Bose–Hubbard model on the stacked honeycomb lattice at fixed chemical potential: moment bootstrap

Each site of the infinite stacked honeycomb lattice (honeycomb layers directly above one another) holds any number of bosons, n = b†b. A site has 3 in-plane bonds and 2 interlayer bonds.
H = −Σ_in-plane (b_i†b_j + h.c.) − Σ_interlayer (b_i†b_j + h.c.) + (5/2) Σ n_i(n_i − 1) − (3/2) Σ n_i.
Bound e, the lowest energy per site over all particle numbers.

Bounds and proved ranges are rounded outwards (lower ends down, upper ends up). Gaps come from the rounded bounds.

For a first lower bound, dropping (b_i − b_j)†(b_i − b_j) ≥ 0 from every bond leaves (5/2)n(n − 1) − (13/2)n on each site. For n = 0, 1, 2, … this convex function starts 0, −13/2, −8, −9/2, 4, so e ≥ −8.

Trial states give the upper bounds −5.357 from a mean-field product with ⟨n⟩ = 1.56 and |⟨b⟩| = 1.19; −5.388 from a product of clusters of 4 sites.

The bootstrap works with the moments of a large periodic lattice's ground state, which stays a ground state when averaged over the space group, complex conjugation and the global phase. Let 1 be a neighbour of site 0 across an in-plane bond and 2 be a neighbour across an interlayer bond, and average over the choices. Then
e = −(3/2)⟨n⟩ + (5/2)⟨b†²b²⟩ − 3⟨b₀†b₁⟩ − 2⟨b₀†b₂⟩.
Minimizing this under constraints that the ground state obeys gives a lower bound. For any operators O, the matrix ⟨O†O′⟩ is positive (positivity), and ⟨[H, O]⟩ = 0 (stationarity). As no O can lower the energy, the matrix G(O, O′) = ½⟨O†[H, O′] + O′†[H, O]⟩ is positive too (stability). For example,
G(b, b) = (3/2)⟨n⟩ − 5⟨b†²b²⟩ + 3⟨b₀†b₁⟩ + 2⟨b₀†b₂⟩
G(b†, b†) = −3/2 + (17/2)⟨n⟩ + 5⟨b†²b²⟩ − 3⟨b₀†b₁⟩ − 2⟨b₀†b₂⟩
G(n, n) = 3⟨b₀†b₁⟩ + 2⟨b₀†b₂⟩
G(b², b²) = −2⟨b†²b²⟩ − 10⟨b†³b³⟩ + 6⟨b₀†²b₀b₁⟩ + 4⟨b₀†²b₀b₂⟩
G(b†b², b†b²) = −(7/2)⟨b†²b²⟩ − (27/2)⟨b†³b³⟩ − 5⟨b†⁴b⁴⟩ + 6⟨b₀†²b₀b₁⟩ + 4⟨b₀†²b₀b₂⟩ + 3⟨b₀†³b₀²b₁⟩ + 2⟨b₀†³b₀²b₂⟩
G(b†², b†²) = 4 + 68⟨n⟩ + 62⟨b†²b²⟩ + 10⟨b†³b³⟩ − 12⟨b₀†b₁⟩ − 8⟨b₀†b₂⟩ − 6⟨b₀†²b₀b₁⟩ − 4⟨b₀†²b₀b₂⟩
G(b, b†b²) = −(7/2)⟨b†²b²⟩ − 5⟨b†³b³⟩ + 3⟨b₀†²b₀b₁⟩ + 2⟨b₀†²b₀b₂⟩

The first rung is positivity for the operators 1, b₀², b₀³, and b, b† and n on site 0 and its 5 neighbours. Later rungs add stationarity and stability, which grow with the moments in use, and these groups of operators with their adjoints (not counting any that the first rung has):
hops (10 operators): b_i†b_j, n_j on bonds at site 0
far (28 operators): b within two steps
cubics (52 operators): b_i, n_i b_i, n_i b_j, b_i†b_j² on the hops' bonds
pairs (21 operators): b_i², b_i b_j there
quartics (31 operators): b_i†²b_i², b_i†²b_i b_j, n_i n_j there
integers: ⟨O†(n₀ − m)(n₀ − m − 1)O′⟩ is positive, for m = 0…3 and O of degree 2 or less
Each dual certificate is checked in interval arithmetic. Its residual is controlled by a priori bounds ⟨b†ᵏbᵏ⟩ ≤ 2.3, 3.0, 4.0, 6.3, … for k = 1, 2, …, which follow from G(bᵏ, bᵏ) ≥ 0.

Each row keeps the earlier constraints. Where there was a choice, the first column shows the gap that each candidate would leave, and the best was taken. Gaps to −5.388 are relative to the size of the best trial state's hopping energy, which is 7.10.
gap if added | added | moments | largest matrix | e ≥ | gap | seconds (other candidates excluded)
– | first rung | 13 | 7 | −8.101 | 38% | 0.02
– | stationarity and stability | 23 | 7 | −8.101 | 38% | 0.03
hops 7.8%, far 38%, cubics 13%, pairs 38%, quartics 30%, integers 37% | hops | 105 | 17 | −5.942 | 7.8% | 0.06
far 7.8%, cubics 5.1%, pairs 6.3%, quartics 4.7%, integers 7.8% | quartics | 243 | 48 | −5.725 | 4.7% | 0.1
far 4.7%, cubics 4.2%, pairs 4.7%, integers 4.5% | cubics | 631 | 48 | −5.684 | 4.2% | 0.8
far 2.9%, pairs 4.1%, integers 4.2% | far | 869 | 48 | −5.595 | 2.9% | 2
pairs 2.9%, integers 2.9% | pairs | 869 | 48 | −5.594 | 2.9% | 2
– | integers | 869 | 48 | −5.593 | 2.9% | 2
The last rung has 88 stationarity equations. Its gap is 6.6% without stability, 5.1%* without quartics, 4.5% without cubics, 4.4% without hops, 4.1% without far, 3.0% without stationarity and still 2.9% without pairs or without integers. An asterisk means that the solver stalled short of the optimum, and the entry is the best that was certified with those constraints or some of them.

Some optimal moments of the first and last rungs follow. They are uncertified, and quantities at an optimum use their unrounded values. Extremizing a moment on the last rung, with the energy held below the best trial state's, proves a range for it. A dash marks a first-rung moment that isn't in e.
moment | first rung | last rung | proved range
⟨n⟩ | 1.80 | 1.57 | 1.48 to 1.65
⟨b†²b²⟩ | 1.44 | 1.60 | 1.39 to 1.78
⟨b₀†b₁⟩ | 1.80 | 1.44 | 1.30 to 1.51
⟨b₀†b₂⟩ | 1.80 | 1.45 | 1.27 to 1.52
⟨n₀n₁⟩ | – | 2.37 | 2.10 to 2.63
⟨b†³b³⟩ | – | 1.00 | 0.77 to 1.19
At the last optimum, G(b, b†b²)² ≤ G(b, b) G(b†b², b†b²) reads 1.51² ≤ 1.60 × 4.22. The density is strictly between 1 and 2, which excludes a Mott insulator of integer filling. In all, −5.593 ≤ e ≤ −5.388. Fitted to the last rung's moments, the operator A ≈ b₀ + 0.43n₀b₀ − 0.21 Σ_in-plane b_j − 0.4 Σ_interlayer b_j + 0.024n₀ Σ_in-plane b_j + 0.015n₀ Σ_interlayer b_j + 0.014 Σ_in-plane n_j b_j − 0.12 Σ_interlayer n_j b_j has ⟨A†A⟩ = 0.0041 before rounding, against 1.6 for its first term alone, so its square is a nearly tight constraint.

With stationarity, stability, hops, quartics and cubics added, at other chemical potentials:
coefficient of Σ n | e ≥ | trial state's e | ⟨n⟩
1 | −2.38 | −2.15 | 0.85 to 1.15
−1/4 | −3.87 | −3.60 | 1.13 to 1.42
−11/4 | −7.83 | −7.50 | 1.67 to 1.95
−4 | −10.31 | −9.95 | 1.93 to 2.20